Anticommutation bounds for Ising bonds with mixed axes on a gyroelongated square bipyramid

With Pauli matrices X, Y, Z on 10 sites, H is the sum of
2XᵢXⱼ on i–j = 1–5, 2–9, 3–8, 4–5, 4–8
2ZᵢZⱼ on i–j = 1–2, 1–4, 1–6, 2–3, 3–4, 3–7, 5–6, 7–8
YᵢYⱼ on i–j = 1–9, 2–6, 2–7, 3–9, 4–9, 5–8, 5–10, 6–7, 6–10, 7–10, 8–10
Bound its lowest eigenvalue E₀.

Bounds, including those on the stars' eigenvalues, are rounded outwards (lower ones down, upper ones up). Percentages come from the printed bounds.

The 24 terms alone give E₀ ≥ −13×2 − 11×1 = −37. If strings P anticommute in pairs, (Σ cP)² = Σ c². Split H into such groups, and add up their minima:
  2X₁X₅ + 2Z₅Z₆ + Y₅Y₁₀ ≥ −3
  2X₂X₉ + 2Z₁Z₂ + Y₂Y₆ ≥ −3
  2X₃X₈ + 2Z₃Z₇ + Y₃Y₉ ≥ −3
  2X₄X₅ + 2Z₃Z₄ + Y₄Y₉ ≥ −3
  2X₄X₈ + 2Z₇Z₈ + Y₈Y₁₀ ≥ −3
  2Z₁Z₄ + Y₁Y₉ ≥ −√5
  2Z₁Z₆ + Y₆Y₇ ≥ −√5
  2Z₂Z₃ + Y₂Y₇ ≥ −√5
  Y₅Y₈ ≥ −1
  Y₆Y₁₀ ≥ −1
  Y₇Y₁₀ ≥ −1
So E₀ ≥ −5×3 − 3×√5 − 3×1 ≥ −24.709.

Halving some terms between two groups does better:
  X₁X₅ + 2Z₁Z₆ + Y₁Y₉ ≥ −√6
  X₁X₅ + Z₅Z₆ + Y₅Y₁₀ ≥ −√3
  X₂X₉ + 2Z₁Z₂ + Y₂Y₇ ≥ −√6
  X₂X₉ + 2Z₂Z₃ + Y₂Y₆ ≥ −√6
  2X₃X₈ + 2Z₃Z₄ + Y₃Y₉ ≥ −3
  2X₄X₅ + 2Z₁Z₄ + Y₄Y₉ ≥ −3
  X₄X₈ + Z₇Z₈ + Y₅Y₈ ≥ −√3
  X₄X₈ + Z₇Z₈ + Y₈Y₁₀ ≥ −√3
  Z₃Z₇ + Y₆Y₇ ≥ −√2
  Z₃Z₇ + Y₇Y₁₀ ≥ −√2
  Z₅Z₆ + Y₆Y₁₀ ≥ −√2
So E₀ ≥ −3×√6 − 3×√3 − 2×3 − 3×√2 ≥ −22.788.

Or split H into stars, each with half of each of one site's bonds. Their lowest eigenvalues are at least −3.202 for {1,3}, −2.45 for {2,5,8}, −2.873 for {4}, −2.501 for {6,7}, −1.803 for {9} and −2 for {10}, so E₀ ≥ −25.432.

From above, take a stabilizer state with Z₁Z₂ = Z₁Z₄ = Z₁Z₆ = Z₂Z₃ = Z₃Z₇ = Z₅Z₆ = Z₇Z₈ = −1. Then Z₃Z₄ = Z₁Z₂·Z₁Z₄·Z₂Z₃ = −1. The other 16 terms average 0, as each anticommutes with one of these (X₁X₅ with Z₁Z₂, X₂X₉ with Z₁Z₂, X₃X₈ with Z₂Z₃, X₄X₅ with Z₁Z₄, X₄X₈ with Z₁Z₄, Y₁Y₉ with Z₁Z₂, Y₂Y₆ with Z₁Z₂, Y₂Y₇ with Z₁Z₂, …). So E₀ ≤ −8×2 = −16.

Diagonalization certifies −18.91421 ≤ E₀ ≤ −18.91420. Relative to that upper bound, the groups are 20% off, the stars 34% and the stabilizer state 15%. A moment bound minimizes ⟨H⟩ requiring only ⟨O†O⟩ ≥ 0, for O in the span of 1 and:
  the 30 single Paulis (69 moments after symmetry): E₀ ≥ −33.501, 77% off
  the 24 terms, knowing only which anticommute (Lovász): E₀ ≥ −22.543, 19% off
  the terms, with their true products (122 moments): E₀ ≥ −20.811, 10% off
  + all strings on a site or bond (1384 moments, 1 s): E₀ ≥ −19.492, 3.1% off
  + products of touching terms (1791 moments, 3 s): E₀ ≥ −19.032, 0.62% off
  + products of any two terms (4133 moments, 37 s): E₀ ≥ −18.930, 0.084% off

Uncertified means of each type of term:
term | Lovász | last relaxation | a ground state
XX | −0.553 | −0.375 | −0.372
ZZ | −0.711 | −0.813 | −0.816
YY | −0.512 | −0.197 | −0.194